Density-matrix bounds for FNSi as the N–F bond stretches, (8e, 8o)

The model geometry is linear, with these bond lengths in Å: N–F 1.31; Si–N 1.56. From there N–F is set to r = 1.1, 1.31, 1.6, 1.9, 2.2, 2.6 and 3.3 Å, the pieces moving rigidly. At each point H is the Coulomb Hamiltonian of 8 electrons in the 8 natural orbitals of a ¹A₁ CASSCF/cc-pVDZ solution, with 11 inner orbitals (7 a₁, 2 b₁, 2 b₂) kept full. This finite model is defined by its integrals in double precision, and its lower bounds say nothing about the continuum.

Orbitals at 1.31 Å (C2v labels; main atomic weights):
1 (a₁): σ(Si–N); N 2s 60%, Si 3p 27%
2 (a₁): σ(N–F); F 2p 62%, N 2p 32%
3 (b₁), 4 (b₂): π(Si–N); N 2p 72%, Si 3p 27%
5 (b₁), 6 (b₂): π*(Si–N); Si 3p 58%, N 2p 25%, non-valence 16%
7 (a₁): σ*(N–F); F 2p 32%, N 2p 32%, N 2s 21%
8 (a₁): σ*(Si–N); Si 3p 45%, N 2p 17%, non-valence 13%

E(r) is H's lowest singlet eigenvalue, in millihartree (mEh) from −442.685 hartree. The correlation energy will mean its depth below the restricted Hartree–Fock solution of H that is reached from Φ, the closed-shell determinant of these orbitals with most weight in that state. How do the lower bounds hold up along this path, and do MP2 or coupled cluster fall below them?

Energy bounds are rounded outwards (lower ones down, upper ones up), and MP2, CCSD and CCSD(T) energies towards E. The bounds' gaps, and the percentages that follow, come from the printed numbers.

⟨H⟩ is linear in the one- and two-electron density matrices (the moments), so its minimum under conditions that every state obeys is a lower bound, here certified in interval arithmetic. The minimizing moments are called the optimum. With annihilators a, occupations n = a†a and their total N, ⟨B†B⟩ ≥ 0 for any linear combination B of monomials aa (D), a†a† (Q) or a†a (G). For aaa (T1) or a†aa (T2), the three-electron terms cancel in ⟨B†B + BB†⟩ ≥ 0. The moments are spin-invariant, and obey the sum rules ⟨X(N − 8)⟩ = ⟨XS_z⟩ = 0 for X = 1 or a†a.

Full CI gives the trial state Ψ (¹A₁), which is numerically exact, so the gaps below are the lower bounds' own slack.
r | natural occupations | weight of Φ | correlation energy | E ≤
1.1 Å | 1.99 1.98 1.94 1.94 0.06 0.06 0.02 0.01 | 0.93 | 137 | −74.232
1.31 Å | 1.98 1.96 1.94 1.94 0.06 0.06 0.04 0.02 | 0.92 | 151 | −151.314
1.6 Å | 1.98 1.94 1.94 1.89 0.12 0.06 0.06 0.02 | 0.88 | 179 | −129.546
1.9 Å | 1.98 1.94 1.94 1.73 0.28 0.06 0.06 0.02 | 0.80 | 218 | −90.596
2.2 Å | 1.98 1.93 1.93 1.51 0.49 0.07 0.07 0.02 | 0.70 | 266 | −66.490
2.6 Å | 1.98 1.93 1.93 1.26 0.74 0.07 0.07 0.02 | 0.58 | 327 | −53.840
3.3 Å | 1.98 1.93 1.93 1.06 0.94 0.07 0.07 0.02 | 0.49 | 394 | −50.005

Lower bounds, with each gap as a share of the correlation energy:
r | DQ | DQG | DQG+T1 | DQG+T1+T2
1.1 Å | −797 (528%) | −88.79 (11%) | −79.39 (3.8%) | −75.026 (0.58%)
1.31 Å | −1033 (584%) | −168.38 (11%) | −157.43 (4.1%) | −152.223 (0.60%)
1.6 Å | −1127 (557%) | −149.6 (11%) | −137.58 (4.5%) | −130.713 (0.65%)
1.9 Å | −1193 (506%) | −113.6 (11%) | −100.61 (4.6%) | −91.957 (0.62%)
2.2 Å | −1245 (443%) | −92.0 (9.6%) | −77.07 (4.0%) | −67.965 (0.55%)
2.6 Å | −1293 (379%) | −80.4 (8.1%) | −64.41 (3.2%) | −55.324 (0.45%)
3.3 Å | −1328 (324%) | −76.2 (6.6%) | −60.42 (2.6%) | −51.467 (0.37%)
mean seconds | 0.2 | 0.3 | 0.6 | 3.3

Next is the DQG optimum, uncertified. An eigenvalue is the least value of a condition's mean square over B with coefficients of norm 1 (– if above −10⁻⁵). At 2.6 Å and 3.3 Å another singlet is so close that the optimum may resemble a mixture of states.
r | DQG gap | largest difference from Ψ's occupations | T1 eigenvalue | T2 eigenvalue | gap closed by T1
1.1 Å | 14.558 | 0.0072 | −0.0073 | −0.0090 | 65%
1.31 Å | 17.066 | 0.0090 | −0.0087 | −0.014 | 64%
1.6 Å | 20.054 | 0.016 | −0.011 | −0.017 | 60%
1.9 Å | 23.004 | 0.043 | −0.014 | −0.016 | 56%
2.2 Å | 25.51 | 0.087 | −0.020 | −0.018 | 59%
2.6 Å | 26.56 | 0.097 | −0.021 | −0.022 | 60%
3.3 Å | 26.195 | 0.099 | −0.019 | −0.022 | 60%

At 1.31 Å, Ψ has the leading weights |22220000⟩ 0.919, |22111100⟩ 0.016, |20220020⟩ 0.013 (digits are occupations of that point's natural orbitals, in order). The DQG optimum violates T1, for example on orbitals 1 [σ(Si–N)], 2 [σ(N–F)], 3 [π(Si–N)], 5 [π*(Si–N)] and 7 [σ*(N–F)]. Take B₁ = a₅↑a₂↑a₁↑ and B₂ = a₇↑a₃↑a₂↑ (braces are anticommutators).
rounded mean of | Ψ | DQG
{B₁†, B₁} = n₁↑n₂↑n₅↑ + (1−n₁↑)(1−n₂↑)(1−n₅↑) = 1 − n₁↑ − n₂↑ − n₅↑ + n₁↑n₂↑ + n₁↑n₅↑ + n₂↑n₅↑ | 0.0250 | 0.0291
{B₂†, B₂} = n₂↑n₃↑n₇↑ + (1−n₂↑)(1−n₃↑)(1−n₇↑) | 0.0033 | −0.0005
{B₁†, B₂} = −[n₂↑ + (1−n₂↑)]a†₁↑a†₅↑a₇↑a₃↑ = −a†₁↑a†₅↑a₇↑a₃↑ | 0.0068 | 0.0080
The last column's −0.0005 for B₂ is already impossible, and the cross term makes it worse. For B = B₁ − 3B₂, ⟨B†B + BB†⟩ = 0.0291 − 9×0.0005 − 6×0.0080 = −0.0234, against 0.0139 in Ψ. Alone, this 2×2 block gives E ≥ −168.22, closing 0.9% of the gap.

That optimum also violates T2, for example on orbitals 1 [σ(Si–N)], 2 [σ(N–F)] and 8 [σ*(Si–N)]. Take B₁ = a†₂↓a₈↑a₁↑ and B₂ = a†₂↓a₈↑a₂↑.
rounded mean of | Ψ | DQG
{B₁†, B₁} = n₁↑(1−n₂↓)n₈↑ + (1−n₁↑)n₂↓(1−n₈↑) = n₂↓ − n₁↑n₂↓ + n₁↑n₈↑ − n₂↓n₈↑ | 0.0049 | 0.0025
{B₂†, B₂} = n₂↑(1−n₂↓)n₈↑ + (1−n₂↑)n₂↓(1−n₈↑) | 0.0022 | 0.0021
{B₁†, B₂} = [(1−n₂↓)n₈↑ − n₂↓(1−n₈↑)]a†₁↑a₂↑ = −(n₂↓ − n₈↑)a†₁↑a₂↑ | 0.0024 | 0.0046
In the last column the cross term's size exceeds the Cauchy–Schwarz limit √(0.0025×0.0021) = 0.0023. For B = B₁ − B₂, ⟨B†B + BB†⟩ = 0.0025 + 0.0021 − 2×0.0046 = −0.0046, against 0.0023 in Ψ. Alone, this 2×2 block gives E ≥ −168.22, closing 0.9% of the gap.

At 2.6 Å, where the DQG gap is largest in mEh, Ψ has the leading weights |22220000⟩ 0.580, |22202000⟩ 0.338, |21120110⟩ 0.012. The DQG optimum violates T1, for example on orbitals 2 [π(Si–N)] and 6 [π*(Si–N)]. For B = a₆↑a₂↓a₂↑, {B†, B} = n₂↑n₂↓n₆↑ + (1−n₂↑)(1−n₂↓)(1−n₆↑) = 1 − n₂↑ − n₂↓ − n₆↑ + n₂↑n₂↓ + n₂↑n₆↑ + n₂↓n₆↑ has the mean 0.001 in Ψ, but −0.010 in that optimum. Alone, this inequality gives E ≥ −80.0, closing 1.5% of the gap.

That optimum also violates T2, for example on orbitals 3 [π(Si–N)] and 6, 7 [π*(Si–N)]. For B = a†₆↓a₇↑a₃↑, {B†, B} = n₃↑(1−n₆↓)n₇↑ + (1−n₃↑)n₆↓(1−n₇↑) = n₆↓ − n₃↑n₆↓ + n₃↑n₇↑ − n₆↓n₇↑ has the mean 0.003 in Ψ, but −0.006 in that optimum. Alone, this inequality gives E ≥ −80.2, closing 0.8% of the gap.

At 3.3 Å, Ψ has the leading weights |22220000⟩ 0.488, |22202000⟩ 0.429, |21120110⟩ 0.0099. The DQG optimum violates T1, for example on orbitals 3 [π(Si–N)] and 7 [π*(Si–N)]. For B = a₇↑a₃↓a₃↑, {B†, B} = n₃↑n₃↓n₇↑ + (1−n₃↑)(1−n₃↓)(1−n₇↑) = 1 − n₃↑ − n₃↓ − n₇↑ + n₃↑n₃↓ + n₃↑n₇↑ + n₃↓n₇↑ has the mean 0.001 in Ψ, but −0.010 in that optimum. Alone, this inequality, the better of two tried, gives E ≥ −75.9, closing 1.1% of the gap.

MP2, CCSD (iterated from the CISD amplitudes) and CCSD(T) are floating-point values for the same H, on the restricted Hartree–Fock solution that Φ relaxes to. A value below a lower bound is marked with the first rung that shows it. Unmarked values lie above E.
r | HOMO–LUMO gap (hartree) | MP2 | CCSD | CCSD(T)
1.1 Å | 0.76 | −69.5 | −72.60 | −72.94
1.31 Å | 0.78 | −143.6 | −149.3 | −150.02
1.6 Å | 0.62 | −113.0 | −126.4 | −128.23
1.9 Å | 0.47 | −58.5 | −85.5 | −89.94
2.2 Å | 0.40 | −17.6 | −59.5 | −68.5 < DQG+T1+T2
2.6 Å | 0.28 | 2.8 | −45.4 | −63.1 < DQG+T1+T2
3.3 Å | 0.18 | −41.2 | −41.1 | −71.7 < DQG+T1
CCSD(T) is below this H's exact energy at 2.2 Å, 2.6 Å and 3.3 Å, at 3.3 Å by at least −51.467 − (−71.7) = 20.233 mEh (5.1% of the correlation energy).

One point's lower bound and another's upper bound enclose E(3.3 Å) − E(1.31 Å), which the trial energies put at 101.309.
conditions | at least | at most | width over that
DQG | −76.2 − (−151.314) = 75.114 | −50.005 − (−168.38) = 118.375 | 43%
DQG+T1 | −60.42 − (−151.314) = 90.894 | −50.005 − (−157.43) = 107.425 | 16%
DQG+T1+T2 | −51.467 − (−151.314) = 99.847 | −50.005 − (−152.223) = 102.218 | 2.3%
DQG proves that 1.31 Å is the lowest of these points in this orbital space, whereas DQ cannot rule out 1.1 Å, 1.6 Å, 1.9 Å, 2.2 Å, 2.6 Å or 3.3 Å.